Order of two Bloch levels at M in a tetragonal lattice with space group P4̄2c

A particle in the infinite continuum has H = −∇² + V, with

V = −0.3 C₁ − 0.6 C₂ + 0.3 C₃ − 0.3 C₄
C₁ = cos x + cos y
C₂ = cos x sin z − cos y sin z
C₃ = cos 2x + cos 2y
C₄ = sin 2x sin y cos z − sin x sin 2y cos z

The coordinates are the phases bᵢ·r of the cell's reciprocal basis, so ∇² = ∂x² + ∂y² + 1.5∂z², with energies in units of ħ²b₁²/2m. Reciprocal vectors G = (h, j, l) have integer entries, and |G|² = h² + j² + 1.5l².

At Bloch vector k = (1/2, 1/2, 0), sector A is even under (x, y, z) → (y, x, z + π), and odd under (−y, −x, z + π). Sector B is even under (−y, −x, z + π) and (−x, y, −z + π). Bound their lowest levels, E_A and E_B, and Δ = E_B − E_A.

Bounds are rounded outwards (lower ones down, upper ones up), and each term in a sum's upper bound is rounded up. Percentages, and bounds on Δ for this V, come from the printed numbers.

Term by term V ≥ −(0.3×2 + 0.6×2 + 0.3×2 + 0.3×2) = −3, and subdividing the cell proves V ≥ v = −1.11.

Sector A has symmetrized waves of kinetic energy 0.5, 2, 2, …, of which ten are needed.

function | kinetic energy t | mean square
f₁ = sin(x/2 + y/2) | 0.5 | 1/2
f₂ = sin(x/2 − y/2) sin z | 2 | 1/4
f₃ = sin(3x/2 + y/2) + sin(x/2 + 3y/2) | 2.5 | 1
f₄ = sin(3x/2 − y/2) − sin(x/2 − 3y/2) | 2.5 | 1
f₅ = sin(3x/2 + y/2) sin z − sin(x/2 + 3y/2) sin z | 4 | 1/2
f₆ = sin(3x/2 + y/2) cos z − sin(x/2 + 3y/2) cos z | 4 | 1/2
f₇ = sin(3x/2 − 3y/2) cos z | 6 | 1/4
f₈ = sin(5x/2 + y/2) + sin(x/2 + 5y/2) | 6.5 | 1
f₉ = sin(5x/2 − y/2) cos z + sin(x/2 − 5y/2) cos z | 8 | 1/2
f₁₀ = sin(5x/2 + 3y/2) cos z − sin(3x/2 + 5y/2) cos z | 10 | 1/2

C₁f₁ = (1/2) f₃
C₂f₁ = −f₂ + (1/2) f₅
C₃f₁ = −(1/2) f₄ + (1/2) f₈
C₄f₁ = (1/4) f₆ − (1/2) f₇ + (1/4) f₉ − (1/4) f₁₀
Vf₁ = 0.6 f₂ − 0.15 f₃ − 0.15 f₄ − 0.3 f₅ − 0.075 f₆ + 0.15 f₇ + 0.15 f₈ − 0.075 f₉ + 0.075 f₁₀

So f₁ has energy θ = 0.5, and squared couplings (after normalization) w₂ = 0.6²/2 = 0.18, w₃ = 0.15²×2 = 0.045, w₄ = 0.15²×2 = 0.045, w₅ = 0.3² = 0.09, w₆ = 0.075² = 0.005625, w₇ = 0.15²/2 = 0.01125, w₈ = 0.15²×2 = 0.045, w₉ = 0.075² = 0.005625 and w₁₀ = 0.075² = 0.005625. Orthogonal to f₁, H ≥ t + v ≥ 2 − 1.11 = 0.89. By the Schur complement, any E below 0.89 with Σ w/(t + v − E) ≤ θ − E is a lower bound. At E = 0.13 the sum is 0.18/0.76 + 0.09/1.26 + 0.095625/2.76 + 0.01125/4.76 + 0.045/5.26 + 0.005625/6.76 + 0.005625/8.76 ≤ 0.237 + 0.072 + 0.035 + 0.003 + 0.009 + 0.001 + 0.001 = 0.358, and θ − E = 0.37, so E_A ≥ 0.13. Temple's inequality, with variance Σw = 0.433125 and the second level at least 0.89, gives 0.5 − 0.433125/0.39 ≥ −0.62. V averages 0 in f₂, so f₁ + u f₂ has energy (0.5 + 0.6 u + u²)/(1 + 0.5 u²), and u = −0.37 gives E_A ≤ 0.39.

Sector B starts at t = 0.5, 2.5, 4, …, of which seven are needed.

function | t | mean square
g₁ = cos(x/2) cos(y/2) | 0.5 | 1/4
g₂ = cos(3x/2) cos(y/2) + cos(x/2) cos(3y/2) | 2.5 | 1/2
g₃ = sin(3x/2) sin(y/2) cos z − sin(x/2) sin(3y/2) cos z | 4 | 1/4
g₄ = cos(3x/2) cos(y/2) sin z − cos(x/2) cos(3y/2) sin z | 4 | 1/4
g₅ = cos(5x/2) cos(y/2) + cos(x/2) cos(5y/2) | 6.5 | 1/2
g₆ = sin(5x/2) sin(y/2) cos z − sin(x/2) sin(5y/2) cos z | 8 | 1/4
g₇ = sin(5x/2) sin(3y/2) cos z − sin(3x/2) sin(5y/2) cos z | 10 | 1/4

C₁g₁ = g₁ + (1/2) g₂
C₂g₁ = (1/2) g₄
C₃g₁ = (1/2) g₂ + (1/2) g₅
C₄g₁ = (1/4) g₃ + (1/4) g₆ + (1/4) g₇
Vg₁ = −0.3 g₁ − 0.075 g₃ − 0.3 g₄ + 0.15 g₅ − 0.075 g₆ − 0.075 g₇

Here θ = 0.5 − 0.3 = 0.2, and w₃ = 0.075² = 0.005625, w₄ = 0.3² = 0.09, w₅ = 0.15²×2 = 0.045, w₆ = 0.075² = 0.005625 and w₇ = 0.075² = 0.005625. E must stay below 2.5 − 1.11 = 1.39. At E = 0.154 the sum is 0.095625/2.736 + 0.045/5.236 + 0.005625/6.736 + 0.005625/8.736 ≤ 0.0350 + 0.0086 + 0.0009 + 0.0007 = 0.0452, and θ − E = 0.046, so E_B ≥ 0.154. Temple's inequality, with variance Σw = 0.151875, gives 0.2 − 0.151875/1.19 ≥ 0.072. V averages −0.15 in g₄, so g₁ + u g₄ has energy (0.2 − 0.6 u + 3.85 u²)/(1 + u²), and u = 0.082 gives E_B ≤ 0.176.

So far −0.236 ≤ Δ ≤ 0.046, which leaves the order open. Now let P project on a sector's n functions of least kinetic energy, listed above or not. Ritz's upper bound ignores the rest. Schur's lower bound keeps the couplings to them, but lowers V to −1.11 among them. Aronszajn's lowers W = V + 1.11 ≥ 0 to WP(PWP)⁻¹PW, and also bounds the second level, which Temple's inequality needs.

sector | n | Ritz (upper) | Schur | Aronszajn | Temple | (upper − best lower)/splitting | time
A | 1 | 0.50 | 0.14 | 0.21 | −0.62 | 176% | 3 ms
A | 3 | 0.389 | 0.293 | 0.302 | 0.178 | 53% | 3 ms
A | 9 | 0.343 | 0.329 | 0.329 | 0.294 | 8.5% | 4 ms
A | 20 | 0.3323 | 0.3309 | 0.3309 | 0.3250 | 0.85% | 5 ms
A | 47 | 0.331119 | 0.331070 | 0.331071 | 0.330672 | 0.029% | 10 ms
A | 106 | 0.33107481 | 0.33107470 | 0.33107470 | 0.33107302 | 6.7×10⁻⁵% | 28 ms
B | 1 | 0.200 | 0.154 | 0.157 | 0.072 | 26% | 4 ms
B | 4 | 0.1740 | 0.1646 | 0.1648 | 0.1493 | 5.6% | 4 ms
B | 10 | 0.16681 | 0.16587 | 0.16589 | 0.16291 | 0.56% | 4 ms
B | 23 | 0.1659897 | 0.1659796 | 0.1659797 | 0.1659111 | 0.0061% | 5 ms
B | 54 | 0.16598030 | 0.16598025 | 0.16598025 | 0.16597978 | 3.0×10⁻⁵% | 11 ms

Hence −0.16509456 ≤ Δ ≤ −0.16509440, and B is lower. Among all the levels at this k (uncertified), E_A is shared by bands 2 and 3 and E_B is band 1.

First-order perturbation theory gives Δ = −0.3. Second order gives 0.5 − 0.18/1.5 − 0.09/2 − 0.095625/3.5 − 0.01125/5.5 − 0.045/6 − 0.005625/7.5 − 0.005625/9.5 ≈ 0.2968 for A, which is provably too low, by about 21% of |Δ|. For B it gives 0.2 − 0.095625/3.5 − 0.045/6 − 0.005625/7.5 − 0.005625/9.5 ≈ 0.1638, which is provably too low, by about 1.3% of |Δ|.

By Hellmann–Feynman, ⟨C⟩ is a level's slope in that term's amplitude. Every term has mean 0 in f₁. The means in the converged states are uncertified, and the last column is proved.

term | mean in state A | in g₁ | in state B | Δ without the term
C₁ | 0.14 | 1 | 0.98 | [0.0862, 0.0863]
C₂ | 0.36 | 0 | 0.08 | [−0.252, −0.251]
C₃ | −0.11 | 0 | −0.06 | [−0.180, −0.179]
C₄ | 0.03 | 0 | 0.02 | [−0.168, −0.167]

Removing C₁ reverses the order.